Pairing of 8 active spin-½ fermions in an evenly spaced ladder of 6-fold levels: quasi-spin bounds

The model keeps four levels at ε = 0, 1, 2, 3 (in model units), with room for 3, 3, 3, 3 time-reversed pairs. Of the 8 spin-½ fermions, one in level 1 and one in level 2 stay unpaired (seniority 2), and their fixed energy 1 is left out. With p_j pairs in level j, and S₊ = Σ S_j₊ creating a pair in any state,
H = 2 p₂ + 4 p₃ + 6 p₄ − G S₊S₋, G = 0.3.
Bound the lowest energy E in this sector.

Bounds are rounded outwards (lower ones down, upper ones up), and the terms that go into them to the safe side. Gaps come from the printed numbers, unless stated otherwise.

Blocking leaves Ω = 2, 2, 3, 3 places for 3 pairs. The levels are quasi-spins 1, 1, 3/2, 3/2, with S_j₊S_j₋ = p_j(Ω_j − p_j + 1). The Fermi sea p = (2, 1, 0, 0) gives E ≤ 2 − 0.3·(2·1 + 1·2) = 0.8. The total quasi-spin is ≤ 5, so its Casimir gives S₊S₋ ≤ 3·8 = 24 and E ≥ 2 − 0.3·24 = −5.2. The state φ that attains 24 fills each level to 3/10, and has energy (3/10)·34 − 7.2 ≤ 3.000.

Schur complement. The state φ draws 3 of 10 places without replacement, so its energy variance is (3·7/9)·[164/10 − (34/10)²] ≤ 11.2934. Orthogonal to φ the quasi-spin is ≤ 4, so S₊S₋ ≤ 2·7 and H ≥ 2 − 0.3·14 = −2.2. The lower root of (3 − E)(−2.2 − E) = 11.2934 gives E ≥ −3.849.

Pair vibrations (RPA). Close the lowest level, with two pairs and energy 0. Let b = S_j₋/√Ω_j above and S_j₊/√Ω_j below. Then b†b is at most the number of excitations and [b, b†] ≤ 1, so Bogoliubov's sum of squares for true bosons, if stable, still bounds H from below. Give the bosons the coupling 0.17, and bound the other 0.13 of G by the Casimir. The modes solve
2/z + 2/(2 − z) + 3/(4 − z) + 3/(6 − z) = 1/0.17.
At z = 1.2083 the left side is at most 1.65522 + 2.52621 + 1.07462 + 0.62609 < 1/0.17, so this chemical potential is stable, and the root below that is ≤ 0.6955. Its shift from the closed level gives the zero-point energy, and the extra pair counts at the chemical potential, so E ≥ 0 + 1.2083 − (0.6955 − 0) − 0.13·24 ≥ −2.608.

Two-level pieces. Write H as a sum of three pieces, each with one step of the spectrum and a share of G, so that E is at least the sum of their minima. With q pairs above level k, a piece is tridiagonal in q, for two quasi-spins that Perron–Frobenius makes maximal.
k | piece | quasi-spins | q | lowest ≥
1 | 2 q − 0.126 S₊S₋ | 1, 4 | 1 to 3 | 0.4204
2 | 2 q − 0.156 S₊S₋ | 2, 3 | 0 to 3 | −1.6149
3 | 2 q − 0.018 S₊S₋ | 7/2, 3/2 | 0 to 3 | −0.2773
Piece 1 has diagonal (0.74, 1.984, 3.732) and off-diagonal −0.126·(√28, 6). Shifted by −0.4204, its pivots are 0.320, 0.173, 0.0024 > 0.
Piece 2 has diagonal (−0.936, 0.128, 1.816, 4.128) and off-diagonal −0.156·(6, √60, √48). Shifted by 1.6149, its pivots are 0.679, 0.452, 0.204, 0.0047 > 0.
Piece 3 has diagonal (−0.27, 1.73, 3.802, 5.946) and off-diagonal −0.018·(√45, √48, √21). Shifted by 0.2773, its pivots are 0.00730, 0.0100, 2.53, 6.2 > 0.
Summing all three, E ≥ −1.472.

Barta. No off-diagonal element of H is positive, so E is at least the least local energy Hψ/ψ of any ψ > 0. With the amplitude Π x_j^p_j on each placement of the 3 pairs, Hψ/ψ = Σ 2ε_j p_j − G[3 + (Σ p_j/x_j)(Σ (Ω_j − p_j) x_j)]. For x = 1, 0.4865, 0.26, 0.1854, the five lowest of the 18 fillings p and the highest are
(0, 0, 0, 3): 18 − 0.3·(3 + 16.1813·3.753) ≥ −1.119
(2, 1, 0, 0): 2 − 0.3·(3 + 4.0555·1.8227) ≥ −1.118
(0, 0, 3, 0): 12 − 0.3·(3 + 11.5385·3.5292) ≥ −1.117
(0, 0, 1, 2): 16 − 0.3·(3 + 14.6337·3.6784) ≥ −1.049
(0, 0, 2, 1): 14 − 0.3·(3 + 13.0861·3.6038) ≥ −1.048
(1, 0, 0, 2): 12 − 0.3·(3 + 11.7875·2.9384) ≥ 0.709
So E ≥ −1.119.

The projected BCS state (S₁₊ + 0.44 S₂₊ + 0.2 S₃₊ + 0.13 S₄₊)³|blocked⟩/3! has a squared norm of about 0.800, the t³ coefficient of (1 + t)² (1 + 0.1936 t)² (1 + 0.04 t)³ (1 + 0.0169 t)³. It has ⟨p⟩ ≈ 1.68, 0.858, 0.320, 0.139 and, from unrounded values, Σ 2ε_j⟨p_j⟩ ≤ 3.82745 and ⟨S₊S₋⟩ ≥ 14.65282, so E ≤ 3.82745 − 0.3·14.65282 ≤ −0.5683. Barta's least and greatest local energies Hψ/ψ for a converged ψ > 0 (18 components, 10 ms) give −0.5874 ≤ E ≤ −0.5873, with ⟨p⟩ ≈ 1.69, 0.865, 0.312, 0.131. That upper bound is a gain of 1.3873 on the sea, of which this projected state misses 1.4%.

The column G = 0.3 gives the gap from each lower bound above to −0.5873, as a share of that gain. The other two use their own gains, and retuned, unrounded bounds.
method | G = 0.075 | G = 0.3 | G = 1.2 | time
Casimir | 2430% | 332% | 43% | <1 ms
Schur | 3344% | 235% | 6.0% | <1 ms
bosons | 35% | 146% | 28% | 70 ms
two-level pieces | 369% | 64% | 2.8% | 30 ms
Barta | 175% | 38% | 1.5% | 40 ms